16 s and d bosons between the U(5), O(6) and SU(3) limits: the lowest L = 2 level

In the interacting boson model of a nucleus, 16 bosons occupy one s and five d states. With n_d the number of d bosons, d̃_m = (−1)^m d_(−m) and T_k = [d† × d̃] coupled to rank k,
H = 30 n_d − Q·Q, Q = d†s + s†d̃ − 0.4 (√7/2) T₂,
in units of the quadrupole strength. Bound E, the lowest energy with angular momentum L = 2.

After allowing for any numerical error, bounds are rounded outwards (lower ones down, upper ones up), and gaps come from the printed numbers. In the pair matrices, diagonal elements are rounded down, and the others away from zero.

Q = 0.6 Q′ + 0.4 Q″ mixes generators of O(6) and SU(3), so Q·Q = 0.6 Q′·Q′ + 0.4 Q″·Q″ − 0.42 T₂·T₂. In the labels σ of O(6) and τ of O(5), Q′·Q′ = σ(σ + 4) − τ(τ + 3), while Q″·Q″ = C/2 − 3L(L + 1)/8 with the SU(3) Casimir C = λ² + μ² + λμ + 3λ + 3μ, and T₂·T₂ = [4n_d(n_d + 5) − 4τ(τ + 3) + L(L + 1)]/14. So at L = 2, H = f − 0.6 σ(σ + 4) − 0.2 C, with f = 30.6 n_d + 0.12 n_d² + 0.48 τ(τ + 3) + 1.08, and E is at least the sum of the parts' minima. This L allows τ = 1, 2, 4, 5, 7, … with n_d = τ, τ + 2, …, and f is least at n_d = 1, τ = 1. With σ ≤ 16 and C ≤ 32·35 (at λ = 32, μ = 0), E ≥ 33.72 − 192 − 224 ≥ −382.28. The first two parts both conserve τ, and together are tridiagonal in n_d, since σ(σ + 4) = 16·20 − P†P with P = d̃·d̃ − s². At τ = 1 the diagonal is (−32.28, 5.88, 54.6, 113.88, 183.72, 264.12, 355.08, 456.6) and the off-diagonal −0.6·(√2940, √5616, √7260, √7488, √6300, √4080, √1596), with no eigenvalue below −57.40. Next, τ = 2 has none below −39.62, τ = 4 none below 5.33 and τ = 5 none below 31.99, nor do the remaining τ. So E ≥ −57.40 − 224 ≥ −281.40.

H is also a sum over 120 pairs, once one-body terms are shared among 15 partners. On the pair states (s², d²) of spin 0, (sd, d²) of spin 2 and d² of spin 4, the pair Hamiltonian, rounded so that its lowest eigenvalues can only fall, is [−0.6667, −4.4722; −4.4722, 3.2693], [−0.4187, 1.4967; 1.4967, 3.9493] and 3.6693, with lowest eigenvalues ≥ −3.5848, −0.8824 and 3.6693. So E ≥ 120·(−3.5848) ≥ −430.18. Fixing ⟨L·L⟩ = 6 gives −261.16. That optimum is no state, since its unrounded moments give ⟨|d†s − s†d̃|²⟩ ≈ −224 and ⟨T₃·T₃⟩ ≈ −23.

Squares of one-body operators can't be negative, so they can be subtracted from H first, as can any multiple of L·L − 6, which vanishes in this sector. The best choice, rounded, is O₁†·O₁ + 1.14 T₃·T₃ + 0.543 (L·L − 6), with O₁ = −0.38 d†s + 0.59 s†d̃ + 0.17 (√7/2) T₂. The pair matrices become [−0.7358, −3.4695; −3.4695, 12.2029], [−1.2824, 1.4299; 1.4299, 4.7318] and −1.6048, with lowest eigenvalues ≥ −1.6075, −1.6051 and −1.6048. So E ≥ 120·(−1.6075) ≥ −192.90. Unrounded, the bound is −192.76. Reoptimized, it falls to −206.88 without the squares of rank 2 and −194.53 without T₃·T₃, while any other one kind can be left out to these digits.

The lowest L = 2 states of the three symmetry limits, and diagonalization (885 states), give upper bounds. The relaxations' moments are uncertified.
source | bound on E | ⟨n_d⟩ | ⟨n_d²⟩ | ⟨Q·Q⟩
U(5) vibrator | ≤ −76.27 | 1.00 | 1.00 | 106.28
O(6) γ-soft rotor | ≤ −107.84 | 7.18 | 55.82 | 323.14
SU(3) rotor | ≤ −56.13 | 10.35 | 110.98 | 366.78
diagonalization | ≤ −181.40 | 4.81 | 27.21 | 325.76
with squares (40 ms) | ≥ −192.76 | 4.56 | 27.23 | 329.53
pairs and L·L (20 ms) | ≥ −261.16 | 3.48 | 55.66 | 365.52
So −192.76 ≤ E ≤ −181.40, with the lower bound from the unrounded squares, which aren't printed. Relative to the quadrupole energy 325.76, the gaps are 62% for the separate Casimirs, 31% for the tridiagonal bound, 24% for pairs with ⟨L·L⟩ fixed and 3.5% with squares.

Two lower bounds and the upper bound, for even L up to 8:
L | tridiagonal | with squares | E ≤
0 | −296.53 | −196.00 | −187.30
2 | −281.40 | −192.76 | −181.40
4 | −261.10 | −185.09 | −169.15
6 | −236.13 | −172.72 | −151.39
8 | −206.79 | −155.16 | −128.71
E(2) − E(0) lies between −5.46 and 14.60, so these bounds don't order the two.